Free energy of the two-species Widom–Rowlinson gas on a three-dimensional net with coordination 5, 6 and 7

The infinite net has sites A, B and C in each cell (x,y,z). The bonds are A–A(0,0,1), A–B(1,0,0), A–C, A–C(0,0,−1), B–B(0,0,1), B–C, B–C(0,−1,0), B–C(0,0,−1), C–C(0,0,1) and their translates, where a bare letter means cell 0. Each site is empty (0, with n = 0) or holds a particle a or b (n = 1). cᵢⱼ is 1 for two particles of different species and otherwise 0. The Boltzmann weight has a factor (1 − cᵢⱼ) for each bond and (1/6)^nᵢ for each site. Z sums these weights on a box of N sites with free boundaries. Bound p = lim (ln Z)/N, which is −βf per site.

Bounds are rounded outwards (lower ones down, upper ones up), and the gaps between them come from the printed numbers.

Give the states 0, a, b independent probabilities (6/7, 1/7, 0) on every site, which breaks no exclusion. By Gibbs–Bogoliubov, p is at least any state's entropy plus its mean log weight, here 0.4101 + (1/7) ln(1/6), so p ≥ 0.1541.

Order the sites by z, then y, then x, then letter, and write the weight as a product of one factor W per site, which depends on that site and on a few earlier ones, its shield. Summing over the last site turns its W into a number R(shield), and so on backwards, so each site multiplies Z by between min R and max R. Moving a positive factor from some sites in one W to their translates in another leaves p unchanged, and can make R more even. Each site is numbered 0, and its shield 1, 2, … is the first k of its list, but always includes those before the semicolon, with which it interacts.
A: C(0,0,−1), A(0,0,−1); C(1,0,−1), C(1,−1,0), B(1,0,−1), C(0,−1,0), A(−1,0,0), C(0,1,−1)
B: A(−1,0,0), C(0,−1,0), C(0,0,−1), B(0,0,−1); A, C(0,1,−1), C(−1,0,0), B(0,1,−1)
C: B, A, C(0,0,−1); C(0,1,−1), B(0,1,−1), C(0,−1,0), C(−1,0,0), C(−1,1,−1)
Shield states are listed up to permuting the species. States that break an exclusion within the shield cannot occur, and are left out.

With nothing moved, only the sites that interact with site 0 matter.
A: With the exclusion already obeyed on 1–2, W = (1 − c₀₁)(1 − c₀₂) · (1/6)^n₀, so R(00) = 1 + 2×1/6 = 4/3, R(0a) = R(a0) = R(aa) = 1 + 1/6 = 7/6.
B: With the exclusion already obeyed on 3–4, W = (1 − c₀₁)(1 − c₀₂)(1 − c₀₃)(1 − c₀₄) · (1/6)^n₀, so R(0000) = 1 + 2×1/6 = 4/3, R(000a) = R(00a0) = R(00aa) = R(0a00) = R(0a0a) = R(0aa0) = R(0aaa) = R(a000) = R(a00a) = R(a0a0) = R(a0aa) = R(aa00) = R(aa0a) = R(aaa0) = R(aaaa) = 1 + 1/6 = 7/6, and otherwise R = 1.
C: With the exclusion already obeyed on 1–3 and 2–3, W = (1 − c₀₁)(1 − c₀₂)(1 − c₀₃) · (1/6)^n₀, so R(000) = 1 + 2×1/6 = 4/3, R(ab0) = 1, and otherwise R = 7/6.
Hence 7/6 × 1 × 1 ≤ e^(3p) ≤ 4/3 × 4/3 × 4/3, and 0.051 ≤ p ≤ 0.288.

At k = 2, move factors from 2 of A to 0 of A; 1 of A to 0 of C; 4 of B to 0 of B; 1 of C to 0 of B and 1,2 of A to 0,2 of C.
A: With the exclusion already obeyed on 1–2, W = (1 − c₀₁)(1 − c₀₂) · (1/6)^n₀ · (8/9)^(n₀ − n₁ + n₁n₂ − n₂), so R(00) = 1 + 2×4/27 = 35/27, R(0a) = R(a0) = R(aa) = 9/8 + 1/6 = 31/24.
B: With the exclusion already obeyed on 3–4, W = (1 − c₀₁)(1 − c₀₂)(1 − c₀₃)(1 − c₀₄) · (1/6)^n₀ · (8/9)^(n₀ − n₄) · (7/8)^n₀. The 32 sums run from R(0ab0) = 1 to R(000a) = 9/8 + 7/48 = 61/48.
C: With the exclusion already obeyed on 1–3 and 2–3, W = (1 − c₀₁)(1 − c₀₂)(1 − c₀₃) · (1/6)^n₀ · (8/9)^(n₀ − n₀n₂) · (8/7)^n₁, so R(000) = 1 + 2×4/27 = 35/27, R(00a) = 1 + 4/27 = 31/27, R(0a0) = R(0aa) = 1 + 1/6 = 7/6, R(a00) = R(a0a) = 8/7 + 32/189 = 248/189, R(aa0) = R(aaa) = 8/7 + 4/21 = 4/3, R(ab0) = 8/7.
Hence 31/24 × 1 × 8/7 ≤ e^(3p) ≤ 35/27 × 61/48 × 4/3, and 0.129 ≤ p ≤ 0.263.

At k = 4, move factors from 2 of A to 0 of A; 1 of A to 0 of C; 1 of B to 0 of A; 2 of B to 0 of C; 1 of C to 0 of B; 1,2 of A to 0,2 of C and 1,2 of B to 0,4 of A.
A: With the exclusion already obeyed on 1–2, W = (1 − c₀₁)(1 − c₀₂) · (1/6)^n₀ · (8/9)^(n₀ − n₁ + n₁n₂ − n₂) · (7/8)^(n₀ − n₀n₄), so R(0000) = R(00a0) = 1 + 2×7/54 = 34/27, R(000a) = R(00aa) = R(00ab) = 1 + 2×4/27 = 35/27, R(0a00) = R(0aa0) = R(0ab0) = R(a000) = R(a0a0) = R(a0b0) = R(aa00) = R(aaa0) = R(aab0) = 9/8 + 7/48 = 61/48, and otherwise R = 31/24.
B: With the exclusion already obeyed on 3–4, W = (1 − c₀₁)(1 − c₀₂)(1 − c₀₃)(1 − c₀₄) · (1/6)^n₀ · (8/7)^(−n₀ + n₁ − n₁n₂ + n₂), so R(0000) = 1 + 2×7/48 = 31/24, R(000a) = R(00a0) = R(00aa) = 1 + 7/48 = 55/48, R(0a00) = R(0a0a) = R(0aa0) = R(0aaa) = R(a000) = R(a00a) = R(a0a0) = R(a0aa) = R(aa00) = R(aa0a) = R(aaa0) = R(aaaa) = 8/7 + 1/6 = 55/42, and otherwise R = 8/7.
C: With the exclusion already obeyed on 1–3 and 2–3, W = (1 − c₀₁)(1 − c₀₂)(1 − c₀₃) · (1/6)^n₀ · (8/9)^(n₀ − n₀n₂) · (7/8)^(n₀ − n₁). The 26 sums run from R(00a0) = 1 + 7/54 = 61/54 to R(aa00) = 8/7 + 1/6 = 55/42.
Hence 34/27 × 8/7 × 61/54 ≤ e^(3p) ≤ 35/27 × 55/42 × 55/42, and 0.161 ≤ p ≤ 0.267.

Next, arbitrary moved factors are optimized for each side separately, the lower one by a local search. The upper bound is then the Markov entropy decomposition, which replaces the entropy per site by that of a site given its shield. Gaps are relative to Δ ≈ 0.223, the midpoint of the best bounds.
k | shield states | p ≥ | p ≤ | gap/Δ | time
2 | 45 | 0.217 | 0.240 | 10% | 0.2 s
3 | 52 | 0.217 | 0.240 | 10% | 0.2 s
4 | 90 | 0.218 | 0.235 | 7.6% | 0.2 s
5 | 191 | 0.2209 | 0.2249 | 1.8% | 0.4 s
6 | 539 | 0.2210 | 0.2248 | 1.7% | 0.7 s
7 | 1,461 | 0.2211 | 0.2247 | 1.6% | 2 s
8 | 3,855 | 0.2218 | 0.2244 | 1.2% | 8 s

Adding B(1,0,−1) for A, A for B and B(0,1,−1) for C at k = 5 divides the gap by 4.3, while adding C(1,0,−1) for A at k = 3 doesn't change it to the digits shown. The Bethe approximation, 0.2227, is not excluded by the bounds. At k = 6, the upper bound is 0.288 with nothing moved, 0.2588 with one-site factors, 0.2254 with pairs, 0.2249 with triples and 0.2248 with four-site factors, as with all factors.

The local distribution that attains the k = 8 upper bound has, uncertified, ⟨nᵢ⟩ = 0.166, against 0.143 in the product state. With the weight (1/6)^(nᵢ) changed to w^(nᵢ), the bounds on p are these.
w | product state ≥ | k = 6 ≥ | k = 6 ≤
1/20 | 0.048 | 0.08482 | 0.08506
1/10 | 0.095 | 0.1503 | 0.1516
1/8 | 0.117 | 0.1786 | 0.1807
1/6 | 0.154 | 0.2210 | 0.2248
1/5 | 0.182 | 0.2515 | 0.2571
1/4 | 0.223 | 0.2930 | 0.3016
2/5 | 0.336 | 0.395 | 0.417